Three different atoms in a one-dimensional trap

Atoms A, B and C of masses 3, 2 and 1 move on a continuous line, each in a harmonic trap with ħ = ω = 1. Pairs repel by gδ(x − x′), with g(AB) = 0.5, g(AC) = 3 and g(BC) = 1. E is the second level of odd parity of the internal motion, without the centre of mass's ½.

Bounds are rounded outwards (lower ones down, upper ones up). Gaps come from the printed numbers.

In mass-scaled coordinates this is a plane oscillator, where a pair of reduced mass μ makes a δ line of strength γ = g√μ: 0.5√(6/5) = 0.54772 for AB, 3√(3/4) = 2.5981 for AC and 1√(2/3) = 0.81650 for BC. Each ordering fills a wedge of angle φ, with cos²φ = (6/5) × (3/4)/3² = 1/10 (71.57°) for BAC, cos²φ = (6/5) × (2/3)/2² = 1/5 (63.43°) for ABC and cos²φ = (3/4) × (2/3)/1² = 1/2 (45.00°) for ACB. Free levels are 2, 2, 4, 4, 4, 4, 6, 6, …, and hard cores on all three pairs give 1 + 180°/63.43° in ABC, so 2 ≤ E ≤ 3.838.

In the free states with (1, 0) and (0, 1) quanta along and across AB, √π V = 0.54772 × [[1, 0], [0, 0]] + 2.5981 × [[1/10, 3/10], [3/10, 9/10]] + 0.81650 × [[1/5, −2/5], [−2/5, 4/5]] ≈ [[0.971, 0.453], [0.453, 2.991]], with eigenvalues 0.874 and 3.088, so first order estimates 2 + 3.088/√π = 3.742.

Weinstein weakens each line by letting it act on only n Hermite modes. With G their free resolvent, each negative eigenvalue of 1/γ + G(ε) is a level lifted above ε. Take ε = 2.91 and the mode x exp(−x²/2), which leaves 1.41 for the motion across. On one line G = Γ(−0.455)/2Γ(0.045) = −0.0826. Between lines whose directions differ by θ, √π G = Σⱼ C(2j, j) 4⁻ʲ cos²ʲ⁻¹θ (cos²θ − 2j sin²θ)/(2j + 2 − ε):
AB and AC, θ = 71.57°: √(1/10) × [−1/0.91 − (17/20)/1.09 − (21/160)/3.09 − (53/3200)/5.09 − 0.00194/7.09 + …], so the whole series gives G = −0.3434
AB and BC, θ = 63.43°: √(1/5) × [−1/0.91 − (7/10)/1.09 − (9/40)/3.09 − (23/400)/5.09 − (217/16000)/7.09 + …], so G = −0.4611
AC and BC, θ = 180° − 45.00°: −√(1/2) × [−1/0.91 − (1/4)/1.09 − (9/32)/3.09 − (25/128)/5.09 − (245/2048)/7.09 + …], so G = 0.5939.
On AB, AC and BC, 1/γ + G = [[1.8257 − 0.0826, −0.3434, −0.4611], [−0.3434, 0.3849 − 0.0826, 0.5939], [−0.4611, 0.5939, 1.2247 − 0.0826]], with eigenvalues −0.011, 1.01 and 2.18. Of two free levels under 2.91, one can stay, so E ≥ 2.91. At 2.96, [[1.790, −0.340, −0.455], [−0.340, 0.349, 0.576], [−0.455, 0.576, 1.189]] lifts zero of two, too few.

Rayleigh–Ritz with polynomials in each wedge's polar coordinates gives upper bounds. Gaps are relative to the shift from 2, about 0.939.
n | trial functions | lower | upper | gap | time
1 | 6 | 2.91 | 3.17 | 28% | 70 ms
2 | 18 | 2.9376 | 2.9414 | 0.40% | 70 ms
4 | 60 | 2.93908 | 2.93929 | 0.022% | 90 ms
8 | 126 | 2.939255 | 2.939284 | 0.0031% | 0.14 s
16 | 270 | 2.9392790 | 2.9392835 | 0.00048% | 0.30 s
32 | 432 | 2.93928272 | 2.93928347 | 8.0×10⁻⁵% | 0.68 s
So 2.93928272 ≤ E ≤ 2.93928347. Eight modes give 2.934 without AB (whose trial ⟨V⟩ is 0.006), 2.461 without AC (whose trial ⟨V⟩ is 0.269) and 2.721 without BC (whose trial ⟨V⟩ is 0.209).

The same methods enclose the other low levels of this symmetry.
level | free | bounds (lower at n = 8) | all cores hard
lowest | 2 | [2.401353, 2.401358] | 1 + 180°/71.57° ≈ 3.515 in BAC
third | 4 | [4.159171, 4.159174] | 1 + 180°/45.00° ≈ 5.000 in ACB
fourth | 4 | [4.351951, 4.351962] | 3 + 180°/71.57° ≈ 5.515 in BAC
fifth | 4 | [4.762602, 4.762611] | 3 + 180°/63.43° ≈ 5.838 in ABC
sixth | 4 | [4.871040, 4.871131] | 1 + 360°/71.57° ≈ 6.030 in BAC

Scaling all couplings:
g(AB), g(AC), g(BC) | lower at n = 16 | upper
0.05, 0.3, 0.1 | 2.1614676 | 2.1614677
0.25, 1.5, 0.5 | 2.6161818 | 2.6161834
1, 6, 2 | 3.2519383 | 3.2519460
5, 30, 10 | 3.6384582 | 3.6384659